Weighted cluster bounds for the t–J model on the simple cubic lattice at n = 1/3

Spin-½ electrons move on an infinite three-dimensional lattice, and the operators c are projected so that no site is doubly occupied. The bond vectors, in the lattice basis, are (1,0,0), (0,1,0), (0,0,1). Each site has six bonds.

  H = Σ_bonds [−t T_ij + J(S_i·S_j − (1/4) n_i n_j)],

with T_ij = Σ_σ (c†_iσ c_jσ + h.c.), n_i = n_i↑ + n_i↓ and S_i the spin at i. Here t = 1 and J = 1.5. There are n = 1/3 electrons per site, and e is the ground-state energy per site. How well do clusters of 2 to 10 sites bound e from below?

Bounds are rounded outwards (lower ones down, upper ones up), and a tiny safety margin can shift even round values. Unless stated otherwise, gaps and percentages come from the printed numbers.

Single bonds. First write H as a sum of two-site operators h.
  3 per cell: h = −T_12 + 1.5 S_1·S_2 − 0.375 n_1 n_2. With N = 0 to 2 electrons the lowest levels are 0, −1 and −1.5.
A bond holds N = 2/3 on average, and the cheapest mixture has N = 0 and 1, with weights 1/3 and 2/3, so e ≥ 3 × [1/3 × (0) + 2/3 × (−1)] = −2.0000.

Upper bounds come from trial states. Uncorrelated sites, filled at random, have energy −0.125. A Fermi sea with one fixed spin direction on each site (a net spin of 0.17 per site) gives e ≤ −0.9044. Separate rods holding 2/3 of the bonds, in matrix-product states of bond dimension 120, give e ≤ −0.9889. A gap is the distance from a lower bound to −0.9889, relative to the energy −0.125 + 0.9889 = 0.8639 gained over the uncorrelated sites.

Anderson's clusters. Averaging a ground state over the lattice's symmetries keeps its energy and gives equivalent terms equal means. So if a cluster operator h has the same total coefficient, for each type of term, as one cell of H − μ Σ n_i, then e − (1/3)μ = ⟨h⟩, which is at least the lowest level λ of h over all sectors of particle number and Sᶻ. Each bound has its own best μ, and a cluster's means refer to a mixture of the lowest states of h with the right density. The table gives the lower bound on e when each total is shared equally, and when the shares are optimized. Sites are named by position, so 100 is the site at (1,0,0).
row | sites | shape | bonds | largest sector | equal weights | optimized | gap | seconds
(a) | 000 001 010 | path | 2 | 6 | −2.1214 | −2.0001 | 117% | <0.1
(b) | 000 001 010 011 | 4-ring | 4 | 12 | −1.9191 | −1.9191 | 108% | <0.1
(c) | 000 001 010 100 | star | 3 | 12 | −2.1168 | −1.9199 | 108% | <0.1
(d) | 000 001 010 011 100 | 4-ring, one dangling site | 5 | 30 | −2.0039 | −1.9038 | 106% | <0.1
(e) | 001 010 011 012 021 | star | 4 | 30 | −2.1559 | −1.9016 | 106% | <0.1
(f) | 000 001 010 011 100 101 | two 4-rings | 7 | 90 | −1.9449 | −1.9021 | 106% | 0.1
(g) | 001 010 011 012 021 111 | star | 5 | 90 | −2.2058 | −1.9001 | 105% | <0.1
(h) | 000 001 010 011 100 101 110 | three 4-rings | 9 | 210 | −1.7936 | −1.7673 | 90% | 0.2
(i) | 011 101 110 111 112 121 211 | star | 6 | 210 | −2.0417 | −1.7360 | 86% | 0.3
(j) | 000 001 010 011 100 101 110 111 | six 4-rings | 12 | 560 | −1.6592 | −1.6592 | 78% | 0.2
(k) | 011 012 101 110 111 112 121 211 | 4-ring, four dangling sites | 8 | 560 | −1.9545 | −1.6820 | 80% | 0.4
(l) | 000 001 002 010 011 100 101 110 111 | six 4-rings, one dangling site | 13 | 1680 | −1.6652 | −1.6088 | 72% | 0.8
(m) | 010 011 012 101 110 111 112 121 211 | two 4-rings, three dangling sites | 10 | 1680 | −1.8269 | −1.6302 | 74% | 1
(n) | 000 001 002 010 011 012 100 101 110 111 | seven 4-rings | 15 | 4200 | −1.6240 | −1.5752 | 68% | 3
(o) | 010 011 012 021 101 110 111 112 121 211 | three 4-rings, two dangling sites | 12 | 4200 | −1.7113 | −1.5593 | 66% | 3
With equal weights (d), (e), (f), (g), (i), (k), (l), (m) and (o) each lose to some smaller cluster. Optimized, (l) with 9 sites beats every equal-weight row. At equal size, optimized (e) beats (d), (g) beats (f), (i) beats (h) and (o) beats (n) despite having fewer bonds.

Number the sites as listed, from 1. Row (c) has bonds 12 13 14. Its optimized weights, at μ = −5.02, round to
  h = −3(T_12 + T_13 + T_14)/3 + 4.5(S_1·S_2 + S_1·S_3 + S_1·S_4)/3 − 1.125(n_1 n_2 + n_1 n_3 + n_1 n_4)/3 + 2.61 n_1 + 2.41(n_2 + n_3 + n_4)/3.
With 0, 1, 2, … electrons the lowest levels are about 0.00, −0.247, −0.246, 0.69, 2.02. The proved minimum gives e ≥ −0.2468 − 5.02 × 1/3 ≥ −1.9202. A separate certificate, not shown, has less rounded coefficients, and its own minimum over all particle numbers gives −1.9199.

Row (e) has bonds 13 23 34 35. Its optimized weights, at μ = −5.24, round to
  h = −3(T_13 + T_23 + T_34 + T_35)/4 + 4.5(S_1·S_3 + S_2·S_3 + S_3·S_4 + S_3·S_5)/4 − 1.125(n_1 n_3 + n_2 n_3 + n_3 n_4 + n_3 n_5)/4 + 2.61(n_1 + n_2 + n_4 + n_5)/4 + 2.63 n_3.
The levels are about 0.00, −0.155, −0.155, 0.56, 1.25, 2.43. The proved minimum gives e ≥ −0.1554 − 5.24 × 1/3 ≥ −1.9021. A separate certificate with less rounded coefficients gives −1.9016.

Row (g) has bonds 13 23 34 35 36. Its optimized weights, at μ = −3.98, round to
  h = −3(T_13 + T_23 + T_34 + T_35 + T_36)/5 + 4.5(S_1·S_3 + S_2·S_3 + S_3·S_4 + S_3·S_5 + S_3·S_6)/5 − 1.125(n_1 n_3 + n_2 n_3 + n_3 n_4 + n_3 n_5 + n_3 n_6)/5 + 1.57(n_1 + n_2 + n_4 + n_5 + n_6)/5 + 2.41 n_3.
The levels are about 0.00, −0.34, −0.573, −0.22, 0.11, 0.48, 1.28. The proved minimum gives e ≥ −0.5734 − 3.98 × 1/3 ≥ −1.9001.

Row (l) has bonds 12 14 16 23 25 27 45 48 59 67 68 79 89. In its certificate, at μ = −2.6, h is the sum over rows of the coefficient times the average of the operators.
operators | equal share | mean at equal shares (uncertified) | optimized coefficient, rounded
T_ij, total −3:
  T_12, T_25, T_27 | 3/13 | 0.44 | −0.86
  T_14, T_16, T_45, T_59, T_67, T_79 | 6/13 | 0.45 | −1.29
  T_23 | 1/13 | 0.32 | −0.24
  T_48, T_68, T_89 | 3/13 | 0.45 | −0.61
S_i·S_j, total 4.5:
  S_1·S_2, S_2·S_5, S_2·S_7 | 3/13 | −0.07 | 1.69
  S_1·S_4, S_1·S_6, S_4·S_5, S_5·S_9, S_6·S_7, S_7·S_9 | 6/13 | −0.05 | 1.76
  S_2·S_3 | 1/13 | −0.004 | 0.67
  S_4·S_8, S_6·S_8, S_8·S_9 | 3/13 | −0.06 | 0.38
n_i n_j, total −1.125:
  n_1 n_2, n_2 n_5, n_2 n_7 | 3/13 | 0.13 | −0.255
  n_1 n_4, n_1 n_6, n_4 n_5, n_5 n_9, n_6 n_7, n_7 n_9 | 6/13 | 0.10 | −0.31
  n_2 n_3 | 1/13 | 0.01 | −0.15
  n_4 n_8, n_6 n_8, n_8 n_9 | 3/13 | 0.10 | −0.41
n_i, total 2.6:
  n_1, n_5, n_7 | 1/3 | 0.36 | 0.85
  n_2 | 1/9 | 0.42 | 0.69
  n_3 | 1/9 | 0.07 | 0.15
  n_4, n_6, n_9 | 1/3 | 0.36 | 0.66
  n_8 | 1/9 | 0.36 | 0.25
The levels are about 0.00, −0.40, −0.744, −0.740, −0.742, −0.735, −0.67, −0.50, −0.36, −0.24. The proved minimum gives e ≥ −0.7439 − 2.6 × 1/3 ≥ −1.6106. A separate certificate with less rounded coefficients gives −1.6088. Equal weights let ⟨n_2⟩ exceed ⟨n_3⟩ by 0.35, and the optimum brings both to about 0.33.

Reweighting (l) gains 0.0564, or 8.3% of its gap at equal weights. By the unrounded bounds of separate runs, reweighting only n_i gives 82% of that gain, only n_i n_j gives 48%, only S_i·S_j gives 33% and only T_ij gives 10%. Reweighting all but n_i gives 74%, all but n_i n_j gives over 99%, all but S_i·S_j gives 93% and all but T_ij gives 96%.

The gap 0.6199 of (l) splits among the terms of H by the difference of their uncertified means:
term | coefficient per site | mean in the bound | in the best trial state | part of the gap
T_ij | −3 | 0.4405 | 0.2596 | 0.543
S_i·S_j | 4.5 | −0.0431 | −0.0226 | 0.092
n_i n_j | −1.125 | 0.0829 | 0.0965 | −0.015

Result: −1.5593 ≤ e ≤ −0.9889, a gap of 66%. The lower bound comes from row (o), by a separate certificate that is not shown. The best mean-field energy found, −0.9044, is too high by 0.0845 to 0.6549.